How much charge puts LiH³⁺'s 1sσ level at −7.03125?

An electron in ℝ³ has H = −½Δ − λ(3/r_A + 1/r_B) in atomic units, with A and B fixed 0.8 apart. 1sσ is the lowest level with axial angular momentum 0. We enclose the coupling λ at which its energy is −7.03125.

Bounds are rounded outwards (lower ones down, upper ones up), and the denominator ⟨P·WP⟩ is rounded down. Gaps come from the printed bounds.

Put ξ = (r_A+r_B)/0.8, η = (r_B−r_A)/0.8 and ψ = e^(−1.5ξ)P(ξ,η). Times 2r_Ar_B, the equation becomes LP = λWP, with W = 3.2ξ + 1.6η ≥ 1.6 and
LP = −(ξ²−1)(P_ξξ − 3P_ξ) − 2ξ(P_ξ − 1.5P) − (1−η²)(P_ηη − 2.25P) + 2ηP_η.
L is symmetric for the weight e^(−3ξ), under which ξ and η are independent, with ⟨ξ⟩ = 4/3, ⟨ξ²⟩ = 17/9, ⟨η²⟩ = 1/3, ⟨η⁴⟩ = 1/5, ⟨η⁶⟩ = 1/7, ⟨η⁸⟩ = 1/9 and ⟨η¹⁰⟩ = 1/11.

λ is the lowest eigenvalue of this problem, and Temple's bound needs a floor ρ under the second. The values of 1/λ are the eigenvalues of the attraction relative to −½Δ + 7.03125. For one charge Z they are (4/15)Z times 1 (once), 1/2, 1/3, …, from hydrogen's levels at m = 0. By Weyl's inequality, the sum's second is at most A's second plus B's first. So 1/λ₂ ≤ (4/5)(1/2) + (4/15)(1), and ρ = 3/2 will do. Adding the two top ones already gives λ ≥ 15/16.

L acts as
L(1) = 2.25 + 3ξ − 2.25η²,
L(η) = 4.25η + 3ξη − 2.25η³,
L(η²) = −2 + 8.25η² + 3ξη² − 2.25η⁴,
L(η³) = −6η + 14.25η³ + 3ξη³ − 2.25η⁵,
so P = 4 + 4η + 3η² + η³ has LP = 3 + 12ξ + 11η + 12ξη + 15.75η² + 9ξη² + 5.25η³ + 3ξη³ − 6.75η⁴ − 2.25η⁵ and WP = 12.8ξ + 6.4η + 12.8ξη + 6.4η² + 9.6ξη² + 4.8η³ + 3.2ξη³ + 1.6η⁴.
Then ⟨P·LP⟩/⟨P·WP⟩ ≈ 188.943/168.949, the mean, is between 1.1183 and 1.1184, so λ ≤ 1.1184. The residual f = LP − 1.12WP is
3 − 2.336ξ + 3.832η − 2.336ξη + 8.582η² − 1.752ξη² − 0.126η³ − 0.584ξη³ − 8.542η⁴ − 2.25η⁵.
Averaged over η, f² is about 20.570 − 29.572ξ + 11.213ξ², and its exact coefficients give ⟨f²⟩ ≤ 2.32. The variance is at most ⟨f²/W⟩/⟨P·WP⟩, and W ≥ 1.6 puts that under 2.32/(1.6×168.949) ≤ 0.00859. Temple's bound, mean − variance/(ρ − mean), is λ ≥ 1.1183 − 0.00859/(3/2 − 1.1184) ≥ 1.095.

Goerisch's device recovers what W ≥ 1.6 wastes: for any polynomial w, ⟨f²/W⟩ ≤ 2⟨fw⟩ − ⟨Ww²⟩ + ⟨(f−Ww)²⟩/1.6. From 1.45 at w = 0, the best w of degrees (0,1) in ξ and η gives 1.31 (λ ≥ 1.0979), (1,2) gives 0.755 (λ ≥ 1.1065), (1,4) gives 0.496 (λ ≥ 1.1106), (2,6) gives 0.450 (λ ≥ 1.1113) and (4,8) gives 0.443 (λ ≥ 1.1114).

At w = 0, dropping any term but the 4 from 4 + 4η + 3η² + η³ leaves [0.35, 1.24] without 4η, [0.67, 1.16] without 3η² and [1.042, 1.125] without η³.

Lehmann's method maximizes Temple's bound over all P of given degrees in ξ and η, still with ρ = 3/2. The small w has the same degrees as P, and the large w, which the gap refers to, one more in ξ and two more in η. Each row raises whichever degree turns out to help more.
degrees | λ ≥ (small w) | λ ≥ (large w) | λ ≤ | gap/λ | time
(0,0) | 0.011 | 0.762 | 1.290 | 47% | 1 ms
(0,1) | 0.818 | 1.006 | 1.155 | 13% | 2 ms
(0,2) | 1.066 | 1.095 | 1.121 | 2.3% | 3 ms
(0,3) | 1.1022 | 1.1118 | 1.1174 | 0.50% | 3 ms
(1,3) | 1.1122 | 1.1144 | 1.1165 | 0.19% | 10 ms
(1,4) | 1.11569 | 1.11606 | 1.11630 | 0.022% | 20 ms
(2,4) | 1.116072 | 1.116185 | 1.116281 | 0.0086% | 30 ms
(2,5) | 1.116237 | 1.116261 | 1.116277 | 0.0014% | 50 ms
(3,5) | 1.1162665 | 1.1162715 | 1.1162753 | 0.00034% | 90 ms

By scaling, charges 3 and 1 at the distance 0.8λ have the energy (−7.03125)/λ². By the virial theorem, distance times energy falls as they part, so LiH³⁺ at 0.8 has 1sσ above (−7.03125)/1.116271 ≥ −6.299.